The hyperfine ground state of a donor with 55 nuclei

A spin 1/2, S₁, has H = Σ A S₁·I (model values, MHz) with 1 × ³¹P (I = 1/2, A = 40), 6 × ²⁹Si (I = 1/2, A = 10), 12 × ²⁹Si (I = 1/2, A = 5), 12 × ²⁹Si (I = 1/2, A = 4) and 24 × ²⁹Si (I = 1/2, A = 2). Bound the lowest energy E₀.

Bounds are rounded outwards (lower ones down, upper ones up), term by term in the sums for δ. Errors come from the printed bounds.

E₀ is at least the sum of the minima of H's parts, and for spins a ≤ b a dot product lies between −a(b+1) and ab. Nucleus by nucleus, E₀ ≥ −40×(1/2)×(1/2 + 1) − 6×10×(1/2)×(1/2 + 1) − 12×5×(1/2)×(1/2 + 1) − 12×4×(1/2)×(1/2 + 1) − 24×2×(1/2)×(1/2 + 1) = −192.

Call the groups' total spins S₂ to S₆. A star of bonds has no sign problem, so by Perron–Frobenius the ground state has each at its largest size, K = 1/2 for S₂, 6×1/2 = 3 for S₃, 12×1/2 = 6 for S₄, 12×1/2 = 6 for S₅ and 24×1/2 = 12 for S₆. Lieb–Mattis gives its total spin, S = |1/2 + 3 + 6 + 6 + 12 − 1/2| = 27. The collinear state gives E₀ ≤ −(1/2)×(40×1/2 + 10×3 + 5×6 + 4×6 + 2×12) = −64, and group by group E₀ ≥ −40×(1/2)×(1/2 + 1) − 10×(1/2)×(3 + 1) − 5×(1/2)×(6 + 1) − 4×(1/2)×(6 + 1) − 2×(1/2)×(12 + 1) = −94.5.

Slice the couplings into nested layers, each with one coupling to a sum of spins S(…):
  30 S₁·S₂ ≥ −30×(1/2)×(1/2 + 1) = −22.5
  5 S₁·S(2,3) ≥ −5×(1/2)×(7/2 + 1) = −11.25
  S₁·S(2,3,4) ≥ −1×(1/2)×(19/2 + 1) = −5.25
  2 S₁·S(2,3,4,5) ≥ −2×(1/2)×(31/2 + 1) = −16.5
  2 S₁·S(2…6) ≥ −2×(1/2)×(55/2 + 1) = −28.5
So E₀ ≥ −84.

For spin 1/2 and A > 0 the ground state has every group up and the central spin down, mixed with single flip-flops. Its energy is −ΣAK/2 − δ, where the secular equation reads δ = Σ A²K/(2ΣAK + 2δ − A). Here 2ΣAK = 256 and A²K = 40²×1/2 = 800, 10²×3 = 300, 5²×6 = 150, 4²×6 = 96, 2²×12 = 48. The right side falls with δ, so upper and lower bounds alternate, starting from half the largest A:
  δ ≤ 20 gives δ ≥ 800/256 + 300/286 + 150/291 + 96/292 + 48/294 ≥ 3.125 + 1.048 + 0.515 + 0.328 + 0.163 = 5.179
  δ ≥ 5.179 gives δ ≤ 800/226.358 + 300/256.358 + 150/261.358 + 96/262.358 + 48/264.358 ≤ 3.535 + 1.171 + 0.574 + 0.366 + 0.182 = 5.828
  δ ≤ 5.828 gives δ ≥ 800/227.656 + 300/257.656 + 150/262.656 + 96/263.656 + 48/265.656 ≥ 3.514 + 1.1643 + 0.571 + 0.3641 + 0.1806 = 5.794
  δ ≥ 5.794 gives δ ≤ 800/227.588 + 300/257.588 + 150/262.588 + 96/263.588 + 48/265.588 ≤ 3.5152 + 1.1647 + 0.5713 + 0.3643 + 0.1808 = 5.7963
So E₀ ≥ −(256/4 + 5.7963) = −69.7963, and E₀ ≤ −69.794.

From above, couple spins of sizes a and b to c (a ⊗ b → c), step by step. In a coupled state Sᵢ acts as gᵢS(X) (projection theorem), with g = 1 at first. Joining X to Y adds the energy G times the product S(X)·S(Y), where G = Σ A gᵢgⱼ over the bonds between them:
  Align S(2,3,4,5) to 31/2: g = 1/31 for spin 1/2, 6/31 for spin 3 and 12/31 for spin 6.
  S₁ with S(2,3,4,5), 1/2 ⊗ 31/2 → 15: product (240 − 0.75 − 255.75)/2 = −8.25, G = 40×(1/31) + 10×(6/31) + 5×(12/31) + 4×(12/31) = 208/31, energy −1716/31; g scales by (0.75 − 8.25)/240 = −1/32 and 33/32.
  S(1…5) with S₆, 15 ⊗ 12 → 27: product (756 − 240 − 156)/2 = 180, G = 2×(−1/32) = −0.0625, energy −11.25.
So E₀ ≤ −1716/31 − 11.25 = −8259/124, with S = 27.

Diagonalizing 6 states certifies −69.7959 ≤ E₀ ≤ −69.7958 MHz. Measured from the upper end, and relative to the 5.7958 that it gains below the collinear state, the errors are 2108% for nuclei, 426% for groups, 245% for layers, <0.01% for δ's lower bound on E₀ and 55% for the coupled state. At total Sᶻ = 27, ⟨Sᶻ⟩ ≈ −0.454 for S₁, 0.471 for S₂, 2.991 for S₃, 5.996 for S₄, 5.997 for S₅ and 11.999 for S₆.